A donor and its image at an impenetrable interface

Let r₁ and r₂ be the distances from z = −0.25 and z = 0.25 on the axis. An electron is kept to z > 0, with ψ = 0 on the boundary and H = −½∇² − 0.25/r₁ − 1/r₂ (its own image is neglected), in effective atomic units. Enclose E, the lowest level with L_z = 0, in the 3D continuum.

Bounds are rounded outwards (lower ones down, upper ones up), as are the least and greatest ratios before they are added. Gaps come from the printed numbers.

Removing the wall and merging the charges gives E ≥ −25/32. Dropping the image and moving the wall up to the nucleus instead gives E ≤ −1/8.

With ξ, η = (r₁ ± r₂)/0.5 and ψ = f(ξ)g(η), 2r₁r₂(H − ε)ψ/ψ = α(ξ) + β(η), where
  αf = (1 − ξ²)f″ − 2ξf′ − (0.125εξ² + 0.625ξ)f,
  βg = (η² − 1)g″ + 2ηg′ + (0.125εη² − 0.375η)g.
For positive f and g that vanish at the wall, min α + min β ≥ 0 proves E ≥ ε, and max α + max β ≤ 0 proves E ≤ ε, since (H − ε)ψ/ψ then has one sign (Barta). Write ε = −p²/0.125. Put t = (ξ − 1)/(ξ + 1) in f and η = 1 − t in g, with derivatives in t from now on. The form f = e^(−pξ)(ξ + 1)^σ u(t), with σ = 0.3125/p − 1, keeps α bounded. When a quotient's numerator and denominator are expanded in t^j(1 − t)^(n − j), it is a weighted mean of the ratios of their coefficients.

At p = 0.167:
  27889αu = −(27889t − 55778t² + 27889t³)u″ − (27889 − 25810.852t − 20708t²)u′ − (31636.402679 + 21170.25t)u,
  u = 2 + t,
  α = (−91161.805358 − 48166.050679t − 462.25t²)/[27889(2 + t)],
  with ratios −91161.805358/55778 ≈ −1.6344, −230489.661395/139445 ≈ −1.6529, −139790.106037/83667 ≈ −1.6708.
  βg = −(2t − t²)g″ − (2 − 2t)g′ − (0.402889 − 0.430778t + 0.027889t²)g, and a finite β needs g″(1) = 0,
  g = (1 − t)(64 − 3t + t³) = 64 − 67t + 3t² + t³ − t⁴,
  β = (108.215104 + 4.778459t − 27.07723t² + 19.680778t³ + 0.430778t⁴ − 0.027889t⁵)/(64 − 3t + t³),
  with ratios 108.215104/64 ≈ 1.6909, 545.853979/317 ≈ 1.7219, 1074.187646/628 ≈ 1.7105, 1049.270882/623 ≈ 1.6842, 518.75/310 ≈ 1.6734, 106/62 ≈ 1.7097.
Since −1.671 + 1.673 > 0, E ≥ −0.22312.

At p = 0.164:
  6724αu = −(6724t − 13448t² + 6724t³)u″ − (6724 − 5681.944t − 5453t²)u′ − (7904.679296 + 5513.0625t)u,
  u = 3 + 2t,
  α = (−37162.037888 − 20984.658092t − 120.125t²)/[6724(3 + 2t)],
  with ratios −37162.037888/20172 ≈ −1.8423, −95308.733868/53792 ≈ −1.7718, −58266.82098/33620 ≈ −1.7331.
  βg = −(2t − t²)g″ − (2 − 2t)g′ − (0.401896 − 0.428792t + 0.026896t²)g,
  g = (1 − t)(64 − 3t + t³) = 64 − 67t + 3t² + t³ − t⁴,
  β = (108.278656 + 4.648376t − 27.00772t² + 19.678792t³ + 0.428792t⁴ − 0.026896t⁵)/(64 − 3t + t³),
  with ratios 108.278656/64 ≈ 1.6919, 546.041656/317 ≈ 1.7225, 1074.372344/628 ≈ 1.7108, 1049.332448/623 ≈ 1.6843, 518.75/310 ≈ 1.6734, 106/62 ≈ 1.7097.
Since −1.733 + 1.723 < 0, E ≤ −0.21516.

Polynomials fitted to flatten α and β do better, and are checked exactly. Numerical solutions guide the fits and each ε. The ranges are taken at ε ≈ E, and gaps are relative to the free level's binding 1/2 for charge 1.
degree | range of α | range of β | lower | upper | relative gap | seconds
2 | 1.3e-4 | 0.40 | −0.231 | −0.194 | 0.074 | 0.1
3 | 1.6e-5 | 0.092 | −0.2228 | −0.2145 | 0.017 | 0.1
4 | 2.9e-6 | 0.023 | −0.2206 | −0.2185 | 0.0042 | 0.1
6 | 2.3e-7 | 8.6e-4 | −0.219626 | −0.219549 | 1.5e-4 | 0.1
8 | 2.3e-8 | 3.2e-5 | −0.2195900 | −0.2195871 | 5.8e-6 | 0.2
11 | 1.2e-9 | 2.1e-7 | −0.219588550 | −0.219588531 | 3.8e-8 | 0.2
α and β approach the separation constants −1.702 and 1.702 (uncertified).

Varying the nucleus's z:
nucleus's z | lower | upper
0.175 | −0.21081 | −0.21080
0.225 | −0.21649 | −0.21648
0.25 | −0.21959 | −0.21958
0.35 | −0.23407 | −0.23406